Order of two Bloch levels at Γ in a hexagonal lattice with space group P31m

A particle in the infinite continuum has H = −∇² + V, with

V = 0.2 C₁ − 0.2 C₂ − 0.1 C₃ − 0.05 C₄
C₁ = cos z
C₂ = sin z
C₃ = [cos x + cos y + cos(x − y)] sin z
C₄ = sin(2x − y) − sin(x − 2y) − sin(x + y)

The coordinates are the phases bᵢ·r of the cell's reciprocal basis, so ∇² = ∂x² + ∂x∂y + ∂y² + 0.25∂z², with energies in units of ħ²b₁²/2m. Reciprocal vectors G = (h, j, l) have integer entries, and |G|² = h² + hj + j² + 0.25l².

At Bloch vector k = (0, 0, 0), sector A is odd under (x, y, z) → (y, x, z) and (x − y, −y, z). Sector B is even under (−x, −x + y, z) and (−y, x − y, z). Bound their lowest levels, E_A and E_B, and Δ = E_B − E_A.

Bounds are rounded outwards (lower ones down, upper ones up), and each term in a sum's upper bound is rounded up. Percentages, and bounds on Δ for this V, come from the printed numbers.

Term by term V ≥ −(0.2×1 + 0.2×1 + 0.1×3 + 0.05×3) = −0.85, and subdividing the cell proves V ≥ v = −0.539.

Sector A has symmetrized waves of kinetic energy 1, 1.25, 1.25, …, of which five are needed.

function | kinetic energy t | mean square
f₁ = sin x − sin y − sin(x − y) | 1 | 3/2
f₂ = [sin x − sin y − sin(x − y)] sin z | 1.25 | 3/4
f₃ = [sin x − sin y − sin(x − y)] cos z | 1.25 | 3/4
f₄ = [sin 2x − sin 2y − sin(2x − 2y)] sin z | 4.25 | 3/4
f₅ = cos(3x − 2y) − cos(3x − y) − cos(2x − 3y) + cos(2x + y) + cos(x − 3y) − cos(x + 2y) | 7 | 3

C₁f₁ = f₃
C₂f₁ = f₂
C₃f₁ = −f₂ + (1/2) f₄
C₄f₁ = (1/2) f₅
Vf₁ = −0.1 f₂ + 0.2 f₃ − 0.05 f₄ − 0.025 f₅

So f₁ has energy θ = 1, and squared couplings (after normalization) w₂ = 0.1²/2 = 0.005, w₃ = 0.2²/2 = 0.02, w₄ = 0.05²/2 = 0.00125 and w₅ = 0.025²×2 = 0.00125. Orthogonal to f₁, H ≥ t + v ≥ 1.25 − 0.539 = 0.711. By the Schur complement, any E below 0.711 with Σ w/(t + v − E) ≤ θ − E is a lower bound. At E = 0.64 the sum is 0.025/0.071 + 0.00125/3.071 + 0.00125/5.821 ≤ 0.353 + 0.001 + 0.001 = 0.355, and θ − E = 0.36, so E_A ≥ 0.64. Temple's inequality gives nothing from f₁, since 0.711, the bound on the sector's second level, doesn't exceed θ. V averages 0 in f₃, so f₁ + u f₃ has energy (1 + 0.2 u + 0.625 u²)/(1 + 0.5 u²), and u = −0.64 gives E_A ≤ 0.94.

Sector B starts at t = 0, 0.25, 0.25, …, of which five are needed.

function | t | mean square
g₁ = 1 | 0 | 1
g₂ = cos z | 0.25 | 1/2
g₃ = sin z | 0.25 | 1/2
g₄ = [cos x + cos y + cos(x − y)] sin z | 1.25 | 3/4
g₅ = sin(2x − y) − sin(x − 2y) − sin(x + y) | 3 | 3/2

C₁g₁ = g₂
C₂g₁ = g₃
C₃g₁ = g₄
C₄g₁ = g₅
Vg₁ = 0.2 g₂ − 0.2 g₃ − 0.1 g₄ − 0.05 g₅

Here θ = 0, and w₂ = 0.2²/2 = 0.02, w₃ = 0.2²/2 = 0.02, w₄ = 0.1²×(3/4) = 0.0075 and w₅ = 0.05²×(3/2) = 0.00375. E must stay below 0.25 − 0.539 = −0.289. At E = −0.4 the sum is 0.04/0.111 + 0.0075/1.111 + 0.00375/2.861 ≤ 0.361 + 0.007 + 0.002 = 0.370, and θ − E = 0.4, so E_B ≥ −0.4. Temple fails, as −0.289 ≤ θ. V averages 0 in g₂, so g₁ + u g₂ has energy (0.2 u + 0.125 u²)/(1 + 0.5 u²), and u = −0.64 gives E_B ≤ −0.06.

So far −1.34 ≤ Δ ≤ −0.7, which already puts B lower. Now let P project on a sector's n functions of least kinetic energy, listed above or not. Ritz's upper bound ignores the rest. Schur's lower bound keeps the couplings to them, but lowers V to −0.539 among them. Aronszajn's lowers W = V + 0.539 ≥ 0 to WP(PWP)⁻¹PW, and also bounds the second level, which Temple's inequality needs.

sector | n | Ritz (upper) | Schur | Aronszajn | Temple | (upper − best lower)/splitting | time
A | 1 | 1.00 | 0.64 | 0.67 | no bound | 32% | 5 ms
A | 3 | 0.9235 | 0.9182 | 0.9184 | 0.9063 | 0.49% | 4 ms
A | 7 | 0.92118 | 0.92055 | 0.92055 | 0.91353 | 0.060% | 4 ms
A | 16 | 0.92084 | 0.92060 | 0.92060 | 0.91678 | 0.023% | 6 ms
A | 37 | 0.92062006 | 0.92062001 | 0.92062001 | 0.92061853 | 4.8×10⁻⁶% | 8 ms
B | 1 | 0.00 | −0.40 | −0.34 | no bound | 33% | 5 ms
B | 3 | −0.110 | −0.130 | −0.129 | −0.167 | 1.8% | 5 ms
B | 8 | −0.1210 | −0.1236 | −0.1235 | −0.1377 | 0.24% | 5 ms
B | 20 | −0.123120 | −0.123137 | −0.123137 | −0.123324 | 0.0016% | 7 ms

Hence −1.04375706 ≤ Δ ≤ −1.04374001, and B is lower. Among all the levels at this k (uncertified), E_A is band 7 and E_B is band 1.

First-order perturbation theory gives Δ = −1. Second order gives 1 − 0.025/0.25 − 0.00125/3.25 − 0.00125/6 ≈ 0.8994 for A, which is provably too low, by about 2.0% of |Δ|. For B it gives 0 − 0.04/0.25 − 0.0075/1.25 − 0.00375/3 ≈ −0.1673, which is provably too low, by about 4.2% of |Δ|.

By Hellmann–Feynman, ⟨C⟩ is a level's slope in that term's amplitude. Every term has mean 0 in f₁ and g₁. The means in the converged states are uncertified, and the last column is proved.

term | mean in state A | in state B | Δ without the term
C₁ | −0.52 | −0.44 | [−1.06, −1.05]
C₂ | 0.26 | 0.46 | [−0.993, −0.992]
C₃ | −0.25 | 0.14 | [−1.01, −1.00]
C₄ | 0.01 | 0.05 | [−1.05, −1.04]